The Neumann gap of a polyomino of 20 squares

· · · · · A · · ·
· · · · B C · · ·
· · D E F · · · ·
· · · · G H I J K
L · · · M N · · ·
O P Q R S T · · ·

With ∂ψ/∂n = 0 on the boundary of these 20 unit squares, the continuum −∇² has λ₁ = 0. Bound λ₂. How good are the upper bounds from its area and moments?

Bounds are rounded outwards (lower ones down, upper ones up). Widths and ratios come from the printed bounds.

Let m be the mean of ψ on a square. Over adjacent pairs, Σ(m − m′)² ≤ ∫|∇ψ|², and the variance within the squares is at most ∫|∇ψ|²/π². Adding the variances between and within them gives 1/λ₂ ≤ 1/a + 1/π², where a is the gap of the squares' graph Laplacian.

Dropping MN and ST leaves a tree. Join every pair of squares by its path. By Cauchy–Schwarz, 20/a is at most the largest total length of the paths through one link.

link | smaller side | sizes | each side's summed distances to it | total length
GM | LMOPQRS | 7, 13 | 21, 30 | 7×13 + 13×21 + 7×30 = 574
MS | LOPQRS | 6, 14 | 15, 43 | 6×14 + 14×15 + 6×43 = 552
RS | LOPQR | 5, 15 | 10, 57 | 5×15 + 15×10 + 5×57 = 510
FG | ABCDEF | 6, 14 | 9, 43 | 6×14 + 14×9 + 6×43 = 468
GH | HIJKNT | 6, 14 | 9, 43 | 6×14 + 14×9 + 6×43 = 468
QR | LOPQ | 4, 16 | 6, 72 | 4×16 + 16×6 + 4×72 = 448
PQ | LOP | 3, 17 | 3, 88 | 3×17 + 17×3 + 3×88 = 366
BF | ABC | 3, 17 | 3, 60 | 3×17 + 17×3 + 3×60 = 282
HI | IJK | 3, 17 | 3, 60 | 3×17 + 17×3 + 3×60 = 282
OP | LO | 2, 18 | 1, 105 | 2×18 + 18×1 + 2×105 = 264
BC | AC | 2, 18 | 1, 77 | 2×18 + 18×1 + 2×77 = 208
IJ | JK | 2, 18 | 1, 77 | 2×18 + 18×1 + 2×77 = 208
EF | DE | 2, 18 | 1, 63 | 2×18 + 18×1 + 2×63 = 180
HN | NT | 2, 18 | 1, 63 | 2×18 + 18×1 + 2×63 = 180
LO | L | 1, 19 | 0, 123 | 19 + 123 = 142
AC | A | 1, 19 | 0, 95 | 19 + 95 = 114
JK | K | 1, 19 | 0, 95 | 19 + 95 = 114
DE | D | 1, 19 | 0, 81 | 19 + 81 = 100
NT | T | 1, 19 | 0, 81 | 19 + 81 = 100

So a ≥ 10/287 and λ₂ ≥ 0.0347. The full Laplacian has the diagonal (1, 2, 2, 1, 2, 3, 3, 3, 2, 2, 1, 1, 3, 3, 2, 2, 2, 2, 3, 2). With 0.0666 taken off it, the pivots are 0.933, 1.93, 0.345, 0.933, 0.862, 0.480, 0.852, 1.76, 1.36, 1.20, 0.101, 0.933, −1.20, 11.1, 0.862, 0.773, 0.640, 0.372, 0.303, 0.053. Only M's is negative, so a > 0.0666 and λ₂ ≥ 0.0661. From above, try a bilinear ψ with these corner values:

  ·   ·   ·   ·   · −12 −12   ·   ·   ·
  ·   ·   ·   · −11 −12 −12   ·   ·   ·
  ·   · −10 −10 −10 −10 −12   ·   ·   ·
  ·   · −10 −10  −8  −6  −5  −5  −6  −6
 24  24   ·   ·  −3  −3  −4  −5  −6  −6
 24  22  17  11   3   0  −1   ·   ·   ·
 23  21  17  11   5   1   0   ·   ·   ·

Summed from A to T, ∫|∇ψ|² = (0 + 16 + 16 + 0 + 16 + 64 + 106 + 28 + 4 + 6 + 0 + 16 + 144 + 60 + 30 + 124 + 216 + 304 + 88 + 12)/6 = 625/3, ∫ψ² = (5184 + 4168 + 4768 + 3600 + 3256 + 2632 + 952 + 742 + 814 + 1092 + 1296 + 19888 + 90 + 174 + 18240 + 13402 + 7164 + 2176 + 226 + 6)/36 = 44935/18 and ∫ψ = −7/4. Without its mean, ψ gives λ₂ ≤ 0.0835. On triangles of diameter h, Crouzeix–Raviart elements with Liu's correction, and conforming linear ones, give these lower and upper bounds:

h | edges | lower | upper | width/upper | time
1 | 139 | 0.0710 | 0.0832 | 15% | 10 ms
1/2 | 518 | 0.0743 | 0.0793 | 6.3% | 20 ms
1/4 | 1996 | 0.0757 | 0.0778 | 2.7% | 50 ms
1/8 | 7832 | 0.07635 | 0.07711 | 0.99% | 0.3 s (also bounding λ₃ to λ₆)

From the picture's lower left corner, the centroid is (87/20, 9/4), the variances of x and y are 5173/1200 and 569/240, and their covariance is 89/80. So 2x + y, less its mean, gives λ₂ ≤ 0.208, which is 2.7 times the table's 0.07711. The disc of equal area (Szegő–Weinberger) gives 1.8412²π/20 ≤ 0.533, or 6.9 times.